Ground-state conditions that use the Hamiltonian: 8 electrons in 7 orbitals of uracil with its O1–C2 bond stretched to 2.35 Å

Uracil (C₄H₄N₂O₂, SMILES O=c1cc[nH]c(=O)[nH]1, with its heavy atoms numbered from the left), with its O1–C2 bond stretched from 1.21 to 2.35 Å. It lies in the xy plane. Bond lengths in Å: C3–C4 1.34. We keep 8 electrons in 7 delocalized RHF/6-31G orbitals, named by their main parts, and freeze the other 50. Filled in the mean field: 1 = pz(O1), 2 = p(O1), 3 = sp(C2), 4 = πz(C3–C4). Empty: 5 = πz*(C3–C4) + pz(C2), 6 = p′(O1), 7 = πz*(C3–C4) − pz(C2).

H = Σ h_pq E_pq + ½ Σ (pq|rs)(E_pq E_rs − δ_qr E_ps), where E_pq = a_p†a_q + b_p†b_q, and a and b annihilate up and down electrons. Our bounds are for this finite model, defined by these rounded integrals, with h_pq = h_qp, (pq|rs) = (qp|rs) = (rs|pq) and all others zero. Repulsion integrals under 10 were replaced by their mean field. All energies are in millihartree.
h11 = −3452, h22 = −3519, h33 = −2791, h44 = −2028, h55 = −1818, h66 = −3476, h77 = −1735, h14 = 349, h17 = −13, h23 = −92, h26 = 36, h36 = −306, h45 = −255, h47 = −14, h57 = 325
(11|11) = 723, (11|22) = 676, (11|33) = 306, (11|44) = 187, (11|55) = 174, (11|66) = 653, (11|77) = 178, (22|22) = 777, (22|33) = 311, (22|44) = 172, (22|55) = 166, (22|66) = 676, (22|77) = 168, (33|33) = 603, (33|44) = 250, (33|55) = 342, (33|66) = 367, (33|77) = 343, (44|44) = 404, (44|55) = 327, (44|66) = 186, (44|77) = 384, (55|55) = 381, (55|66) = 194, (55|77) = 371, (66|66) = 730, (66|77) = 196, (77|77) = 421
(12|12) = 37, (14|14) = 45, (16|16) = 35, (23|23) = 11, (26|26) = 37, (35|35) = 30, (36|36) = 76, (37|37) = 27, (45|45) = 69, (47|47) = 82, (57|57) = 125
(11|14) = −132, (11|15) = −17, (11|17) = 16, (11|23) = 37, (11|26) = −11, (11|36) = 112, (11|45) = 30, (11|57) = −36, (22|14) = −124, (22|15) = −14, (22|17) = 14, (22|23) = 46, (22|26) = −14, (22|36) = 118, (22|45) = 32, (22|57) = −41, (33|14) = −10, (33|15) = 23, (33|17) = −10, (33|23) = −29, (33|26) = 11, (33|36) = −91, (33|45) = 78, (33|47) = −18, (33|57) = −136, (44|14) = 51, (44|36) = −27, (44|45) = −14, (44|47) = 49, (44|57) = 54, (55|14) = 38, (55|17) = −12, (55|23) = −17, (55|36) = −61, (55|47) = −30, (55|57) = −19, (66|14) = −114, (66|15) = −10, (66|17) = 11, (66|23) = 31, (66|26) = −11, (66|36) = 113, (66|45) = 39, (66|57) = −56, (77|14) = 50, (77|15) = 11, (77|23) = −16, (77|36) = −60, (77|45) = 19, (77|47) = 34
(13|16) = 10, (14|23) = −11, (14|36) = −35, (14|47) = 12, (14|57) = 19, (15|36) = −11, (15|45) = 16, (15|57) = −19, (17|47) = 18, (23|36) = 22, (23|57) = 10, (34|35) = 10, (35|37) = −28, (35|56) = −10, (35|67) = 10, (36|45) = −16, (36|57) = 34, (45|47) = 34, (45|57) = −75

We want to raise a lower bound on the energy E of the lowest singlet by using that it is an eigenstate, and not just any state. The variational 2-RDM (two-electron reduced density matrix) lower bound, or bootstrap, is a semidefinite program. Its unknowns are the one- and two-body moments (expectation values), and it minimizes ⟨H⟩ under conditions that the true state meets. The moments that it finds, the minimizer, need not be those of any state. They can be taken real, and averaged over spin rotations and the changes of orbitals' signs that leave H unchanged. They obey the sum rules ⟨N⟩ = 8, ⟨E_pq N⟩ = 8⟨E_pq⟩ and ⟨S²⟩ = 0, with ⟨b_p†a_q S₊⟩ = 0 since S₊ = Σ a_p†b_p annihilates a singlet. The usual conditions are ⟨O†O⟩ ≥ 0 for every O that removes two electrons (the P condition), adds two (Q) or moves one (G), and each splits into a singlet and a triplet block by the spin of O. We first tried the removal, attachment and spin-flip conditions below on top of P, Q and G, with thresholds just under the exact ones, but together they closed under 1% of the gap. So, to give them more to do, we start with Q alone. At each step we try further conditions, going on to larger ones, up to a limit, if none gains much. We shortlist them by their results, and from that list keep the cheapest that gains at least nine tenths as much as the best.

For orbital 1, say, α1 = a1†a1, β1 = b1†b1, α1′ = 1 − α1, n1 = E11, m1 = 2 − n1, S1 is its spin, and z1, s1 and d1 project on zero, single and double occupation. A configuration lists the number of electrons in each orbital. The upper bound comes from a trial state, here the lowest singlet eigenvector, at −13702.658. Its main configurations, with their weights rounded down, are 2222000 70.0%, 1212110 10.4%, 1222100 4.2%, 2022020 3.7%, 0222020 2.9%, 1212011 1.8%. Numbers are computed in floating point unless they are called proved. Proved bounds are rounded outwards. Unproved energies and gains can be off by 1 in their last digit, as we round them so that they add up. Working uses the printed numbers, an expectation value given without working uses the unrounded moments, and a 0 may be a small number rounded.

Erdahl's T1 condition is ⟨O†O + OO†⟩ ≥ 0 for any sum O of products of three annihilators. The three-body terms cancel.
If O takes the state into sectors whose energies are all at least E + Δ, then ⟨O†[H, O]⟩ ≥ Δ⟨O†O⟩. With O a combination of single annihilators (removal) or creators (attachment), this is a matrix condition on the two-body moments, as in the extended Koopmans theorem. For spin flips, O is a combination of the a_p†b_q, and we add the same inequality for O†, which cancels the three-body terms.

We need proved thresholds Δ. The trial state proves E ≤ −13702.657, and P, Q, G and all of T1 prove these bounds on the neighbouring sectors, all rounded outwards.
Removing an electron gives a doublet, at least −13433.352. So removal energies are at least −13433.352 − (−13702.657) ≥ 269.
Adding an electron gives a doublet, at least −13681.603. So attachment energies are at least −13681.603 − (−13702.657) ≥ 21.
Flipping a spin gives a triplet, at least −13750.131. So spin-flip energies are at least −13750.131 − (−13702.657) ≥ −48.

Step 1. Q alone gives −15714.254, which leaves a gap of 2011.596. We show a few of the moments, rounded, in units of 10⁻³. We mostly pick ones that differ a lot from the trial state's, or that a test below depends on.
moment | meaning | trial state | minimizer
d5 | orbital 5 doubly occupied | 11 | 587
d7 | orbital 7 doubly occupied | 9 | −1572
n5 | electrons in orbital 5 | 196 | 1587
n6n7 | electrons in p′(O1) times electrons in orbital 7 | 32 | 5675
S6·S7 | spin correlation of p′(O1) and orbital 7 | −9 | −1904
E75 | an electron from orbital 5 to orbital 7 | −51 | −996
E63E75 | electrons from sp(C2) to p′(O1) and from orbital 5 to orbital 7 | −32 | −723
Against the trial state, the minimizer changes the terms of H that move no electrons by −1766.75. Among the others, it saves most on moving an electron from orbital 5 to orbital 7 (−269.06).
With K = n5 + n6 + n7 electrons excited, ⟨K(K − 1)⟩/⟨K⟩ would be 1 for double excitations alone. It is 1.01 in the trial state and 1.67 in the minimizer, whose excitations come in larger bunches.

The largest Δ at which each condition holds in the trial state is 358 for removal, 76 for attachment and −33 for spin flips, and in the minimizer −94, 709 and −4. That leaves out the eigenvectors of the right-hand side's matrix with eigenvalues under 0.0001.

At each step we search separately for broken removal, attachment and spin-flip inequalities, and reserve up to two numbered tests for them in this step, and up to one in each later step, even if other kinds of test promise more. To find the other numbered tests, we scan thousands of simple inequalities at the minimizer, and pick a few that it breaks, favouring short ones with a large estimated gain.

(1) This tests the energy of removing an electron from orbitals 5 and 7, with O = 3 b5 − b7. We write out the commutator's largest terms, with the moments as plain numbers, and add the others last.
⟨O†[H, O]⟩ = ⟨−1556.75 n5n7 + 865 E75n6 − 3486 d5 + 1769 n5E75 + 1563 E75n7 − 182 n6n7 − 453 n5 + …⟩ = −1556.75(−1.9698) + 865(3.0265) − 3486(0.5871) + 1769(−0.9959) + 1563(−0.9959) − 182(5.6746) − 453(1.5871) + 700.15 ≈ −732.14
⟨O†O⟩ = ⟨(9/2) n5 + ½ n7 − 3 E75⟩ = 9.8438
With Δ = 269, ⟨O†[H, O]⟩ − Δ⟨O†O⟩ = −732.14 − 269(9.8438) ≈ −3380.12, which is impossible. The trial state gives 135.41.

(2) An orbital that is empty or doubly occupied acts as a spin ½ (Anderson's pseudospin), which adding a pair flips. W = ¼[(n6 − 1)(n7 − 1) − (E67² + E76²)] is a product of the pseudospins of p′(O1) and orbital 7. It is ¼ or −¾ if neither is singly occupied, and otherwise 0. So W ≤ ¼(1 − s7).
⟨¼(1 − s7) − W⟩ = ⟨¼ n6 + ½ d7 − ¼ n6n7 + ½ E76²⟩ = ¼(−938) + ½(−1572) − ¼(5675) + ½(0) ≈ −2439, which is impossible. The trial state gives 74.

T2 is like T1, but for products of a creator followed by two annihilators. T2′ extends T2 by letting each of its two squares add its own single annihilators, on any of the same orbitals, to O. Three sets in braces give the orbitals for each of O's three factors. We can ask that a few orbitals have a positive reduced density matrix, with only the electron numbers and spins that the other orbitals can complete. Its higher moments are new unknowns, shared with any other condition on those orbitals.
A condition's cost is its number of Lagrange multipliers: one for an equation or inequality, and r(r + 1)/2 for each spin block with r rows, which makes 3724 for P, Q and G. Its least eigenvalue is that of its matrix at the current minimizer, in the moments' units, with a row for each distinct product of operators. Its gain is the rise in the bound when we add it and solve again. A density matrix has a row for each allowed state. Higher moments are chosen to make the least eigenvalue as large as possible, even where kept conditions share them.
To search for good orbitals for a type of condition, we estimate the gains of many choices, solve with up to three of the most promising, and list the best. Other candidates may just take the orbitals of a numbered test. In all we solve with 15 conditions, and list 11.
condition | cost | least eigenvalue | gain
(1) alone | 1 | – | 206.437
(2) alone | 1 | – | 122.690
removal energies ≥ 269 | 28 | – | 222.584
attachment energies ≥ 21 | 28 | – | 0.000
density matrix of {4,5,7} | 105 | −124 | 1028.207
triplet P | 231 | −499 | 648.134
T2′ on {6,7}†{7}{3,4,5,7} | 321 | −5770 | 805.390
singlet P | 406 | −1964 | 732.530
singlet G | 1225 | −5928 | 1952.833
spin-flip energies ≥ −48 | 1225 | – | 0.000
triplet G | 1225 | −2964 | 834.023
We keep singlet G, and the gap falls to 58.763.

Step 2.
moment | meaning | trial state | minimizer
d5 | orbital 5 doubly occupied | 11 | −51
m1 | holes in pz(O1) | 249 | 631
m4n5 | holes in πz(C3–C4) times electrons in orbital 5 | 61 | 185
S1·S5 | spin correlation of pz(O1) and orbital 5 | −98 | −344
E63 | an electron from sp(C2) to p′(O1) | 170 | 372
⟨K(K − 1)⟩/⟨K⟩ is 1.21, against 1.01 in the trial state.

(3) X = n5 + n7 − m4, the electrons in orbitals 4, 5 and 7 less 2, takes integer values, so X² ≥ X.
⟨X⟩ = ⟨n5 + n7 − m4⟩ = 478 + 117 − 148 = 447
⟨X²⟩ = ⟨m4 + n5 + n7 + 2 z4 + 2 d5 + 2 d7 − 2 m4n5 − 2 m4n7 + 2 n5n7⟩ = 148 + 478 + 117 + 2(64) + 2(−51) + 2(13) − 2(185) − 2(148) + 2(90) = 309
⟨½X(X − 1)⟩ = ½(309) − ½(447) = −69, which is impossible. The trial state gives 9.7.

(4) X = α5 + β5 − α4′ takes integer values, so X(X − 1) ≥ 0.
⟨½X(X − 1)⟩ = ⟨α4′ − α4′α5 − α4′β5 + α5β5⟩ = 74 − 62 − 31 + (−51) = −70, which is impossible. The trial state gives 10.5.

The stability condition is ⟨[O†, [H, O]]⟩ ≥ 0 for every combination O of the E_pq, which keeps N and S and so can't lower the energy.
We solve with 16 conditions, and list 12.
condition | cost | least eigenvalue | gain
(4) alone | 1 | – | 2.697
removal energies ≥ 269 | 28 | – | 0.000
attachment energies ≥ 21 | 28 | – | 0.000
(3) for every choice of orbitals | 35 | – | 2.344
(4) for every choice of orbitals | 42 | – | 2.697
density matrix of {4,5,7} | 105 | −7.4 | 13.854
T2′ on {1,5,7}†{4,5}{4,5} | 216 | −92 | 7.009
triplet P | 231 | −16 | 1.821
singlet P | 406 | −131 | 16.739
triplet G | 1225 | −131 | 13.053
spin-flip energies ≥ −48 | 1225 | – | 0.000
stability condition | 1225 | – | 0.000
The last addition has cut the gain of removal energies ≥ 269 from 222.584 to 0.000. We keep singlet P, and the gap falls to 42.024.

Step 3.
moment | meaning | trial state | minimizer
n6 | electrons in p′(O1) | 302 | 631
m4n5 | holes in πz(C3–C4) times electrons in orbital 5 | 61 | 220
S1·S5 | spin correlation of pz(O1) and orbital 5 | −98 | −258
S3·S7 | spin correlation of sp(C2) and orbital 7 | 5 | 22
E63 | an electron from sp(C2) to p′(O1) | 170 | 341
⟨K(K − 1)⟩/⟨K⟩ is 1.43, against 1.01 in the trial state.

(5) The spin of sp(C2) can couple to orbital 7 only while that holds one electron, and S3·S7 is −¾ in a singlet and ¼ in a triplet. So S3·S7 ≤ ¼ s7.
⟨¼ s7 − S3·S7⟩ = ¼(55) − 22 = −8.25, which is impossible. The trial state gives 4.9. Mixing in 8.25/13.15 ≈ 63% of the trial state would repair it, so alone it can close at most that much of the gap.

(6) This tests the amplitude for moving an electron from pz(O1) to πz(C3–C4) with the T1 operators u = a4a5b5, v = a1a5b5 and w = a4a7b7, writing (u,v) for ⟨u†v + vu†⟩.
(u,u) = ⟨α4α5β5 + α4′α5′β5′⟩ = ⟨α4′ − α4′α5 − α4′β5 + α5β5⟩ = 70 − 64 − 46 + 16 = −24, which is already impossible
(v,v) = ⟨α1α5β5 + α1′α5′β5′⟩ = ⟨α1′ − α1′α5 − α1′β5 + α5β5⟩ = 272 − 184 − 12 + 16 = 92
(w,w) = ⟨α4α7β7 + α4′α7′β7′⟩ = ⟨α4′ − α4′α7 − α4′β7 + α7β7⟩ = 70 − 44 − 38 + 33 = 21
(u,v) = ⟨−a4†a1 + a4†a1α5 + a4†a1β5⟩ = −60 + 44 + (−5) = −21
(u,w) = ⟨a7†b7†b5a5⟩ = 18
(v,w) = 0
For O = 4u + v − w, (O,O) = 16(−24) + 92 + 21 + 8(−21) − 8(18) − 2(0) = −583, which is impossible. The trial state gives 104.

Braces limit O to some orbitals. Doublet or quartet limits O to that spin.
We solve with 25 conditions, and list 12. From a long list like this one we also drop some at random, but never the best of all.
condition | cost | least eigenvalue | gain
(5) alone | 1 | – | 0.275
density matrix of {3,7} | 15 | −4.2 | 0.275
removal energies ≥ 269 | 28 | – | 0.000
attachment energies ≥ 21 | 28 | – | 0.000
T1 on {1,4}{5,7}{5,7} | 39 | −39 | 6.044
triplet P | 231 | −11 | 1.452
T2′ on {1,3,4,6}†{4}{3,5} | 387 | −25 | 1.617
quartet T2 on {1,3,6,7}†{1,4,5,7}{3,4,5,7} | 820 | −39 | 5.023
T1 on {1,3,4,5,7} | 875 | −42 | 13.279
density matrix of {1,4,5,7} | 902 | −1.4 | 14.601
spin-flip energies ≥ −48 | 1225 | – | 0.000
triplet G | 1225 | −47 | 5.745
We keep T1 on {1,3,4,5,7}, and the gap falls to 28.745.

Step 4.
moment | meaning | trial state | minimizer
m3 | holes in sp(C2) | 166 | 352
n6 | electrons in p′(O1) | 302 | 568
m3n6 | holes in sp(C2) times electrons in p′(O1) | 173 | 512
E63 | an electron from sp(C2) to p′(O1) | 170 | 281
E13E65 | electrons from sp(C2) to pz(O1) and from orbital 5 to p′(O1) | 19 | 170
Against the trial state, the minimizer changes the terms of H that move no electrons by +85.14. Among the others, it saves most on moving an electron from sp(C2) to p′(O1) (−45.57), then an electron from pz(O1) to πz(C3–C4) (−17.90), then a pair from sp(C2) to p′(O1) (−14.19).
⟨K(K − 1)⟩/⟨K⟩ is 1.40, against 1.01 in the trial state.

(7) This tests the amplitude for moving an electron from orbital 5 to orbital 7 with the T1 operators u = a3a6b7, v = a3b5a6, w = b3a5a6 and x = b3a6a7.
(u,u) = ⟨α3α6β7 + α3′α6′β7′⟩ = ⟨α3′ − α3′α6 − α3′β7 + α6β7⟩ = 176 − 174 − 30 + 23 = −5, which is already impossible
(v,v) = ⟨α3β5α6 + α3′β5′α6′⟩ = ⟨α3′ − α3′β5 − α3′α6 + β5α6⟩ = 176 − 98 − 174 + 125 = 29
(w,w) = ⟨β3α5α6 + β3′α5′α6′⟩ = ⟨β3′ − β3′α5 − β3′α6 + α5α6⟩ = 176 − 98 − 82 + 69 = 65
(x,x) = ⟨β3α6α7 + β3′α6′α7′⟩ = ⟨β3′ − β3′α6 − β3′α7 + α6α7⟩ = 176 − 82 − 30 + 20 = 84
(u,v) = ⟨b7†b5α3′ − b7†b5α6⟩ = −30 − (−15) = −15
(u,w) = ⟨a3†b7†b3a5⟩ = 16
(u,x) = ⟨−a3†b7†b3a7⟩ = 8
(v,w) = ⟨−a3†b5†b3a5⟩ = 38
(v,x) = ⟨a7†b3†b5a3⟩ = 16
(w,x) = ⟨a7†a5β3′ − a7†a5α6⟩ = −30 − 2 = −32
For O = 3u + 2v − 2w − x, (O,O) = 9(−5) + 4(29) + 4(65) + 84 + 12(−15) − 12(16) − 6(8) − 8(38) − 4(16) + 4(−32) = −501, which is impossible. The trial state gives 72.

(8) This tests the amplitude for moving two electrons from sp(C2) and orbital 5 to pz(O1) and p′(O1) with the T2 operators u = b1†a3a5, v = b3†a3a6, w = b1†a3a7 and x = b3†a1a5.
(u,u) = ⟨β1′α3α5 + β1α3′α5′⟩ = ⟨α3′ − β1′α3′ + β1′α5 − α3′α5⟩ = 176 − 112 + 19 − 60 = 23
(v,v) = ⟨α3β3′α6 + α3′β3α6′⟩ = ⟨α3′ − α3′β3′ − α3′α6 + β3′α6⟩ = 176 − 54 − 174 + 82 = 30
(w,w) = ⟨β1′α3α7 + β1α3′α7′⟩ = ⟨α3′ − β1′α3′ + β1′α7 − α3′α7⟩ = 176 − 112 + (−3) − 21 = 40
(x,x) = ⟨α1β3′α5 + α1′β3α5′⟩ = ⟨α1′ − α1′β3′ − α1′α5 + β3′α5⟩ = 213 − 112 − 135 + 98 = 64
(u,v) = ⟨−a6†b1†b3a5⟩ = −35
(u,w) = ⟨a7†a5β1′ − a7†a5α3′⟩ = 6 − (−13) = 19
(u,x) = ⟨−a3†b3†b1a1⟩ = −26
(v,w) = ⟨−a7†b3†b1a6⟩ = 11
(v,x) = ⟨a3†a6†a5a1⟩ = 4
(w,x) = 0
For O = 4u + 3v − 2w + x, (O,O) = 16(23) + 9(30) + 4(40) + 64 + 24(−35) − 16(19) + 8(−26) − 12(11) + 6(4) − 4(0) = −598, which is impossible. The trial state gives 246. So alone it can close at most 598/844 ≈ 71% of the gap.

We solve with 24 conditions, and list 14.
condition | cost | least eigenvalue | gain
(8) alone | 1 | – | 0.310
(7) with any coefficients | 10 | −29 | 0.784
(8) with any coefficients | 10 | −20 | 0.318
attachment energies ≥ 21 | 28 | – | 0.000
removal energies ≥ 269 | 28 | – | 0.000
T1 on {3,5,6,7} | 220 | −39 | 1.413
triplet P | 231 | −1.6 | 0.032
density matrix of {1,4,5,7} | 902 | −0.24 | 2.820
density matrix of {1,2,3,6} | 902 | −1.0 | 7.749
spin-flip energies ≥ −48 | 1225 | – | 0.000
triplet G | 1225 | −38 | 2.381
T1 on {3,6}{1,4,5,7}{2,3,5,6} | 1252 | −66 | 5.775
T1 on {1,3,4,5,6,7} | 2695 | −44 | 7.746
all of T1 | 6958 | −69 | 12.231
We keep all of T1, and the gap falls to 16.514.

Step 5.
moment | meaning | trial state | minimizer
m1 | holes in pz(O1) | 249 | 401
n6 | electrons in p′(O1) | 302 | 494
E63 | an electron from sp(C2) to p′(O1) | 170 | 279
E75 | an electron from orbital 5 to orbital 7 | −51 | −94
E54E75 | electrons from πz(C3–C4) to orbital 5 and from orbital 5 to orbital 7 | 41 | 89
⟨K(K − 1)⟩/⟨K⟩ is 1.23, against 1.01 in the trial state.

(9) This tests the amplitude for moving an electron from orbital 5 to orbital 7 with the P operators u = a5a7, v = a4a7 and w = a4a5.
⟨u†u⟩ = ⟨α5α7⟩ = 3
⟨v†v⟩ = ⟨α4α7⟩ = ⟨α7 − α4′α7⟩ = 45 − 21 = 24
⟨w†w⟩ = ⟨α4α5⟩ = ⟨α5 − α4′α5⟩ = 168 − 31 = 137
⟨u†v⟩ = ⟨a5†a4α7⟩ = −2
⟨u†w⟩ = ⟨−a7†a4α5⟩ = 20
⟨v†w⟩ = ⟨a7†a5 − a7†a5α4′⟩ = −47 − 5 = −52
For O = 7u − 5v − 3w, ⟨O†O⟩ = 49(3) + 25(24) + 9(137) − 70(−2) − 42(20) + 30(−52) = −280, which is impossible. The trial state gives 98. So alone it can close at most 280/378 ≈ 74% of the gap.

We solve with 16 conditions, and list 12.
condition | cost | least eigenvalue | gain
(9) alone | 1 | – | 0.159
attachment energies ≥ 21 | 28 | – | 0.000
removal energies ≥ 269 | 28 | – | 0.000
(9) for every choice of orbitals | 210 | – | 0.159
triplet P | 231 | −3.8 | 0.230
density matrix of {1,2,3,6} | 902 | −0.36 | 4.380
triplet G | 1225 | −10 | 0.711
spin-flip energies ≥ −48 | 1225 | – | 0.000
density matrices of {1,2,3,6} and {3,5,6,7} | 1804 | −0.36 | 5.768
T2′ on {1,2,3,6}†{3,6}{1,2,3,6} | 1806 | −5.5 | 0.797
T2′ on {1,2,3,4,6} | 10455 | −16 | 4.416
T2′ on {1,2,3,4,5,6,7}†{2,3,5,6}{1,2,4,6,7} | 42651 | −29 | 7.457
The last addition has raised the gain of triplet P from 0.032 to 0.230. We keep T2′ on {1,2,3,4,5,6,7}†{2,3,5,6}{1,2,4,6,7}, and the gap falls to 9.057.

How much does the threshold matter? The least removal energy, from the sectors' lowest eigenvalues, is 284.9. We impose the removal condition with several thresholds, valid or not.
Δ | bound at the start | with our other additions
219 | −15520.443 | −13711.715
269 | −15491.670 | −13711.715
363 | −15443.054 | −13711.562
378 | −15429.753 | −13710.936
458 | −15343.953 | −13706.114

Our five additions cost 52115. Leaving out each addition in turn would lose 1.669, 10.442, 0.000, 2.076 and 7.457. So T1 on {1,3,4,5,7} could now be dropped. For comparison, P, Q and G leave 36.132 alone, or 7.984 with all of T2′.

For the conditions that we kept, the Lagrange multipliers write H as a constant plus terms with nonnegative expectation values (a sum-of-squares certificate, too long to print). Rounding them and the trial state, checking in exact arithmetic and rounding the result outwards proves −13711.715 ≤ E ≤ −13702.657.
Evaluating the certificate in the trial state shows where the remaining gap is, rounded so as to add up: 0.389 in Q, 1.792 in singlet G, 0.814 in singlet P, 1.725 in all of T1 and 4.337 in T2′ on {1,2,3,4,5,6,7}†{2,3,5,6}{1,2,4,6,7}. The other condition has under 0.001.